Partition function of an Ising spin glass on a preferential-attachment graph

Spins σ = ±1 on sites a to l have H = −ΣJσσ′ over 20 bonds.
J = 1: ci, cj, fj, il
J = −1: ai, ce, dk
J = 2: al, bc, bf, cd, cf, cg, dh, eg, fh
J = −2: ac, ad, de, hk
Bound ln Z at kT = 3.

Bounds are rounded outwards (lower ones down, upper ones up), and the gaps between them come from the printed numbers.

As a trial state, keep only the tree ac, al, bf, cd, cf, ci, de, dh, eg, fj, hk. Correlations multiply along it, with t₁ = tanh(1/3) = 0.3215 and t₂ = tanh(2/3) = 0.5828, so the other bonds' J⟨σσ⟩ are: ad via c, 2t₂²; ai via c, t₁t₂; bc via f, 2t₂²; ce via d, t₂²; cg via de, −2t₂³; cj via f, t₁t₂; dk via h, t₂²; fh via cd, 2t₂³; il via ca, −t₁t₂². Gibbs–Bogoliubov adds (2t₁t₂ + 6t₂² − t₁t₂²)/T to 12 ln 2 + 9 ln cosh(2/3) + 2 ln cosh(1/3), so ln Z ≥ 11.062. Retuning the tree's correlations gives 11.800, with cf moving most, to 0.97.

If a random tree contains each bond with probability ρ, then H is the mean of tree models with couplings J/ρ, and convexity bounds ln Z from above. With the two trees
ac, al, bc, cf, cg, ci, de, dh, dk, eg, fj
ad, ai, bf, cd, ce, cj, dh, eg, fh, hk, il
equally likely, ln Z ≤ 12 ln 2 + (11/2) ln cosh(4/3) + (11/2) ln cosh(2/3) ≤ 13.350. Weighting all spanning trees by Π|J| makes ρ = |J| times the effective resistance: it runs from about 0.30 on ce to about 0.76 on al. The unrounded values give 13.242.

Any n sites can hold Σρ ≤ n − 1, and within that limit the best ρ evens out |J|/ρ. Taking the densest part each time, and then contracting it, gives the bonds among a, b, c, d, e, f, g, h, with Σ|J| = 23 for seven tree bonds; then dk, hk, with Σ|J| = 3 for one tree bond; then ai, al, ci, il, with Σ|J| = 5 for two tree bonds; then cj, fj, with Σ|J| = 2 for one tree bond. So ln Z ≤ 12 ln 2 + 7 ln cosh(23/21) + ln cosh(1) + 2 ln cosh(5/6) + ln cosh(2/3) ≤ 13.143, whatever the signs.

Splitting Z by the relative signs of some spins merges them into one, which feels the sum of their fields. Each line bounds one branch's ln Z with its own best ρ, after any constant ΣJσσ′/T among the merged spins.
c = e: field −2a + 2b + 2f + 4g + i + j; −1/3 + 11 ln 2 + ln cosh(4/3) + 2 ln cosh(1) + 4 ln cosh(11/12) + 2 ln cosh(5/6) + ln cosh(2/3) ≤ 11.188
c = −e: field −2a + 2b + 4d + 2f + i + j; 1/3 + 11 ln 2 + 2 ln cosh(4/3) + 3 ln cosh(10/9) + ln cosh(1) + 2 ln cosh(5/6) + ln cosh(2/3) ≤ 12.203
c = e = l: field 2b + 2f + 4g + 2i + j; −1/3 + 10 ln 2 + ln cosh(4/3) + 2 ln cosh(1) + 2 ln cosh(5/6) + 3 ln cosh(7/9) + ln cosh(2/3) ≤ 9.836
c = e = −l: field −4a + 2b + 2f + 4g + j; −1/3 + 10 ln 2 + 2 ln cosh(4/3) + 5 ln cosh(1) + ln cosh(2/3) + ln cosh(1/3) ≤ 10.444
c = −e = l: field 2b + 4d + 2f + 2i + j; 1/3 + 10 ln 2 + ln cosh(4/3) + 3 ln cosh(10/9) + ln cosh(1) + 2 ln cosh(5/6) + ln cosh(2/3) ≤ 10.803
c = −e = −l: field −4a + 2b + 4d + 2f + j; 1/3 + 10 ln 2 + 2 ln cosh(5/3) + 3 ln cosh(10/9) + ln cosh(1) + ln cosh(2/3) + ln cosh(1/3) ≤ 11.541
The table sums Z over these branches and those of further splits, giving each its own retuned tree for the lower bound. The spins are picked greedily for the upper bound, in an untimed search. Gaps are relative to ln Z − 12 ln 2, which by enumeration is 3.694.
spins merged | ln Z ≥ | ln Z ≤ | gap | time
ce | 11.910 | 12.513 | 16% | 0.1 s
cel | 11.952 | 12.231 | 7.6% | 0.1 s
celb | 11.971 | 12.147 | 4.8% | 0.3 s
celbh | 11.991 | 12.121 | 3.5% | 0.5 s
celbhd | 11.999 | 12.050 | 1.4% | 0.8 s
celbhda | 12.005 | 12.024 | 0.51% | 1 s
celbhdaf | 12.011 | 12.012 | 0.027% | 0.2 s

Of eight rings of 3 bonds, ail and ceg are frustrated; of six rings of 4 bonds, acil and cdeg are frustrated. Enumeration gives the levels −27 (×4), −25 (×10), −23 (×8), −21 (×14), … and ln Z = 12.012. Bethe's choice ρ = 1 gives 11.397, which the bounds already show to be too low. At other temperatures, without branching, ln Z is bounded as follows.
T | tree ≥ | exact | reweighted ≤
12 | 8.46 | 8.53 | 8.67
6 | 9.02 | 9.23 | 9.67
3/2 | 19.88 | 20.04 | 22.94
3/4 | 37.50 | 37.56 | 44.71